Counting the levels of OH⁸⁺ under −1.28 at R = 2.5

An electron in ℝ³ has H = −½Δ − 8/r_A − 1/r_B in atomic units, with A and B fixed 2.5 apart. How many states, not counting spin, lie below E = −1.28?

Intervals for energies are rounded outwards (lower ends down, upper ends up). The percentage comes from the printed numbers.

The united atom, of charge 9, has n < 45/8 there, or 1 + 4 + 9 + 16 + 25 = 55 states. The classical phase space holds 57.0. None of this is a proof.

With ξ = (r_A+r_B)/2.5, η = (r_B−r_A)/2.5 and axial angular momentum ±m, 2r_Ar_B(H + 1.28) splits into
X = −∂(ξ²−1)∂ + m²/(ξ²−1) + 4(ξ²−1) − 22.5ξ and Y = −∂(1−η²)∂ + m²/(1−η²) + 4(1−η²) − 17.5η.
Its positive prefactor keeps the number of negative directions, so each pair of eigenvalues with αᵢ + βⱼ < 0 is one level under −1.28, whose united-atom name has l = j+m and n = i+l+1. On Laguerre and Legendre series X and Y are diagonal plus squares. Dropping all squares gives αᵢ ≥ 4(2i+m+1) − m²/4 − 48.515625 and βⱼ ≥ l(l+1) − 17.5. Keeping the squares among the first N and L coefficients raises these floors, and setting the other coefficients to zero gives ceilings. That brackets the number of levels at each m:
N | L | m=0 | m=1 | m=2 | m=3 | m=4 | m≥5 | states | time
0 | 0 | 0–46 | 0–34 | 0–24 | 0–16 | 0–9 | 0–5 | 0–222 | 3 ms
2 | 3 | 6–38 | 5–27 | 4–16 | 3–9 | 1–2 | 0 | 32–146 | 20 ms
3 | 5 | 11–28 | 9–17 | 6–10 | 3 | 1 | 0 | 49–90 | 30 ms
4 | 7 | 14–21 | 10–13 | 6–7 | 3 | 1 | 0 | 54–69 | 40 ms
5 | 9 | 15–18 | 10–11 | 6 | 3 | 1 | 0 | 55–60 | 40 ms
6 | 12 | 15–16 | 10 | 6 | 3 | 1 | 0 | 55–56 | 60 ms
8 | 16 | 15 | 10 | 6 | 3 | 1 | 0 | 55 | 40 ms

Here are the eigenvalues, each certified to a unit in its last place, and the last β with which each α has a negative sum. All of them grow with m, so the first empty m ends the list.
m = 0: α = −30.6, −23.0, −15.9, −5.9, 6.5, 21.0, …; β = −11.0, 1.1, 10.8, 17.4, 24.0, 33.3, …. −30.6 pairs up to 24.0 (1sσ to 5gσ); −23.0 pairs up to 17.4 (2sσ to 5fσ); −15.9 pairs up to 10.8 (3sσ to 5dσ); −5.9 pairs up to 1.1 (4sσ, 5pσ); 6.5 pairs up to −11.0 (5sσ).
m = 1: α = −30.2, −21.3, −11.9, −0.5, 13.1, …; β = −4.2, 6.9, 15.8, 23.7, 33.2, …. −30.2 pairs up to 23.7 (2pπ to 5gπ); −21.3 pairs up to 15.8 (3pπ to 5fπ); −11.9 pairs up to 6.9 (4pπ, 5dπ); −0.5 pairs up to −4.2 (5pπ).
m = 2: α = −29.4, −19.2, −8.1, 4.7, …; β = 3.2, 13.7, 23.0, 33.0, …. −29.4 pairs up to 23.0 (3dδ to 5gδ); −19.2 pairs up to 13.7 (4dδ, 5fδ); −8.1 pairs up to 3.2 (5dδ).
m = 3: α = −28.3, −16.8, −4.4, …; β = 11.4, 22.0, 32.7, …. −28.3 pairs up to 22.0 (4fφ, 5gφ); −16.8 pairs up to 11.4 (5fφ).
m = 4: α = −27.0, −14.3, …; β = 20.8, 32.3, …. −27.0 pairs up to 20.8 (5gγ).
m = 5: α = −25.4, …; β = 31.7, …. No sum is negative.
That makes exactly 15 + 2×(10 + 6 + 3 + 1) = 55 states.

The last level in is 5sσ, in [−1.445, −1.444], and the first out is 6gσ, in [−1.213, −1.212]. Phase space was 3.6% too high.

At R = 5, X's last terms become 16(ξ²−1) − 45ξ, and Y's 16(1−η²) − 35η.
m = 0: α = −44.0, −34.3, −19.8, −1.9, 19.0, 42.3, …; β = −24.2, −3.6, 13.9, 27.6, 35.8, 42.9, 53.5, …. −44.0 pairs up to 42.9 (1sσ to 6hσ); −34.3 pairs up to 27.6 (2sσ to 5fσ); −19.8 pairs up to 13.9 (3sσ to 5dσ); −1.9 pairs up to −3.6 (4sσ, 5pσ); 19.0 pairs up to −24.2 (5sσ).
m = 1: α = −41.2, −28.2, −11.8, 7.8, 29.9, …; β = −13.1, 6.1, 22.0, 33.8, 42.8, …. −41.2 pairs up to 33.8 (2pπ to 5gπ); −28.2 pairs up to 22.0 (3pπ to 5fπ); −11.8 pairs up to 6.1 (4pπ, 5dπ); 7.8 pairs up to −13.1 (5pπ).
m = 2: α = −37.5, −22.2, −3.9, 17.2, …; β = −1.7, 16.1, 30.7, 42.2, …. −37.5 pairs up to 30.7 (3dδ to 5gδ); −22.2 pairs up to 16.1 (4dδ, 5fδ); −3.9 pairs up to −1.7 (5dδ).
m = 3: α = −33.4, −16.0, 3.9, …; β = 10.2, 26.9, 40.7, …. −33.4 pairs up to 26.9 (4fφ, 5gφ); −16.0 pairs up to 10.2 (5fφ).
m = 4: α = −28.9, −9.8, …; β = 22.6, 38.6, …. −28.9 pairs up to 22.6 (5gγ).
m = 5: α = −24.2, …; β = 35.9, …. No sum is negative.
That makes exactly 16 + 2×(10 + 6 + 3 + 1) = 56 states. From R = 2.5, the list gains 6hσ.

At R = 10, X's last terms become 64(ξ²−1) − 90ξ, and Y's 64(1−η²) − 70η.
m = 0: α = −79.5, −54.8, −25.2, 8.3, 45.3, 85.3, …; β = −50.9, −14.2, 19.0, 48.1, 71.9, 78.8, 88.0, …. −79.5 pairs up to 78.8 (1sσ to 6hσ); −54.8 pairs up to 48.1 (2sσ to 5fσ); −25.2 pairs up to 19.0 (3sσ to 5dσ); 8.3 pairs up to −14.2 (4sσ, 5pσ); 45.3 pairs up to −50.9 (5sσ).
m = 1: α = −68.5, −41.1, −9.4, 25.9, 64.4, …; β = −31.7, 3.3, 34.6, 61.4, 81.3, …. −68.5 pairs up to 61.4 (2pπ to 5gπ); −41.1 pairs up to 34.6 (3pπ to 5fπ); −9.4 pairs up to 3.3 (4pπ, 5dπ); 25.9 pairs up to −31.7 (5pπ).
m = 2: α = −57.1, −27.3, 6.4, 43.4, …; β = −12.3, 21.1, 50.4, 74.6, …. −57.1 pairs up to 50.4 (3dδ to 5gδ); −27.3 pairs up to 21.1 (4dδ, 5fδ); 6.4 pairs up to −12.3 (5dδ).
m = 3: α = −45.5, −13.4, 22.1, …; β = 7.3, 39.0, 66.3, …. −45.5 pairs up to 39.0 (4fφ, 5gφ); −13.4 pairs up to 7.3 (5fφ).
m = 4: α = −33.6, 0.5, …; β = 27.2, 57.1, …. −33.6 pairs up to 27.2 (5gγ).
m = 5: α = −21.5, …; β = 47.5, …. No sum is negative.
That makes exactly 16 + 2×(10 + 6 + 3 + 1) = 56 states. From R = 2.5, the list gains 6hσ.